Stability against breakup of charges (+1, +2, −1, −2) of masses (5, 1, 1, 1) in a plane

Four point charges move in a continuous plane, with H = Σ pᵢ²/2mᵢ + Σᵢ<ⱼ qᵢqⱼ/rᵢⱼ and ħ = 1. Particles 1 to 4 have charges +1, +2, −1, −2 and masses 5, 1, 1, 1. E is the bottom of the spectrum, at zero total momentum. Labels such as 13 name groups of particles. Is there a bound state, and by how much?

All bounds are rounded outwards (lower ones down, upper ones up), with T and the required −V rounded up. Percentages come from the printed numbers and, except the first trial function's, are rounded down.

By the HVZ theorem the continuum starts at the lowest breakup into two fragments. A trial energy proves binding only against lower bounds on those. A fragment with no attraction counts as 0, and a pair with attraction −g/r and ν = 1/mᵢ + 1/mⱼ has −2g²/ν. Triples are bounded below by a verified local energy (Barta) or by their pairs. Upper bounds come from Gaussians or from their own breakups. Rounded outwards:
13: g = 1, ν = 1.2, energy [−1.6667, −1.6666]
14: g = 2, ν = 1.2, energy [−6.6667, −6.6666]
23: g = 2, ν = 2, energy −4
24: g = 4, ν = 2, energy −16
123: [−4.0060, −4.0000], not shown to be below its pair 23
124: [−16.3648, −16.2620], at least 1.6% below its pair 24
134: [−6.6782, −6.6666], not shown to be below its pair 14
234: [−16.0620, −16.0001], at least 6.2×10⁻⁴% below its pair 24

The breakups are:
fragments | their charges | energy
13 + 24 | 0, 0 | [−17.6667, −17.6666]
124 + 3 | +1, −1 | [−16.3648, −16.2620]
234 + 1 | −1, +1 | [−16.0620, −16.0001]
14 + 23 | −1, +1 | [−10.6667, −10.6666]
134 + 2 | −2, +2 | [−6.6782, −6.6666]
123 + 4 | +2, −2 | [−4.0060, −4.0000]
12 + 34 | +3, −3 | 0
The lowest is 13 + 24.

A first trial function is exp(−Σ aᵢⱼrᵢⱼ²), with a₁₃ = 1.1, a₁₄ = 0.029, a₂₃ = 0.011, a₂₄ = 6.3 and the rest zero. Its kinetic energy is Σaν ≈ (1.1 × 1.2 + 0.029 × 1.2 + 0.011 × 2 + 6.3 × 2) ≈ 13.98. Each ⟨1/r⟩ is √(2π/Ω), where Ω is the pair's resistance in a network of conductances aᵢⱼ: Ω₁₂ = 25.15, Ω₁₃ = 0.9026, Ω₁₄ = 25.08, Ω₂₃ = 25.56, Ω₂₄ = 0.1585, Ω₃₄ = 25.49. The potential energy is 2 × 0.4998 − 2.638 − 2 × 0.5005 − 2 × 0.4958 − 4 × 6.296 + 2 × 0.4965 ≈ −27.82. The total, about −13.84, is 22% short of −17.6667.

Sums of such Gaussians, with every aᵢⱼ locally optimized as a random search adds terms, under a growing cap on their widths, give in ball arithmetic the upper bounds U. Margins are relative, and rounded down.
Gaussians | U | margin below −17.6667 | seconds
1 | −13.86 | −21.6% | 0.05
3 | −17.08 | −3.33% | 0.2
8 | −17.58 | −0.491% | 0.7
20 | −17.9771 | 1.75% | 1.3
60 | −18.1089 | 2.50% | 2.9
200 | −18.1247 | 2.59% | 13

U first passes −17.6667 with 20 Gaussians. The system is bound, by at least 0.458. A separate splitting of H into triples gives E ≥ −20.326, so the binding energy is at most 2.66.

In the last trial state (⟨1/r⟩ is rounded so as to raise the energy, and ⟨r⟩ is uncertified):
pairs | qᵢqⱼ | ⟨1/r⟩ | ⟨r⟩ | ⟨r⟩ of the pair alone
12 | +2 | 2.4859 | 0.678 | –
13 | −1 | 3.1758 | 0.604 | 0.600
14 | −2 | 3.6217 | 0.630 | 0.300
23 | −2 | 2.3992 | 0.821 | 0.500
24 | −4 | 7.4979 | 0.274 | 0.250
34 | +2 | 1.9943 | 0.839 | –
Its potential energy is thus V ≤ −36.248, and its kinetic energy is found to be T ≤ 2.9070/m₁ + 7.6012/m₂ + 1.5245/m₃ + 8.4177/m₄. For other masses the same state, best dilated, gives E ≤ −V²/(4T). That proves binding if it's below each breakup whose fragments don't have opposite charges, since a 1/r tail binds any that do. For example:
change | T | E ≤ | those breakups ≥ | verdict
m₁ × 0.8 | 18.271 | −17.978 | −17.600 (13 + 24) | bound
m₁ × 1.25 | 18.009 | −18.239 | −17.725 (13 + 24) | bound
m₂ × 0.8 | 20.026 | −16.402 | −15.889 (13 + 24) | bound
m₂ × 1.25 | 16.605 | −19.781 | −19.445 (13 + 24) | bound
m₃ × 0.8 | 18.506 | −17.749 | −17.380 (13 + 24) | bound
m₃ × 1.25 | 17.820 | −18.433 | −18.000 (13 + 24) | bound
m₄ × 0.8 | 20.230 | −16.237 | −15.889 (13 + 24) | bound
m₄ × 1.25 | 16.442 | −19.978 | −19.445 (13 + 24) | bound
At the original masses it's enough that −V ≥ 35.789 > √(4 × 18.125 × 17.6667). The repulsions add up to at most 8.961 and can only raise thresholds, so they could all be 5.1% stronger.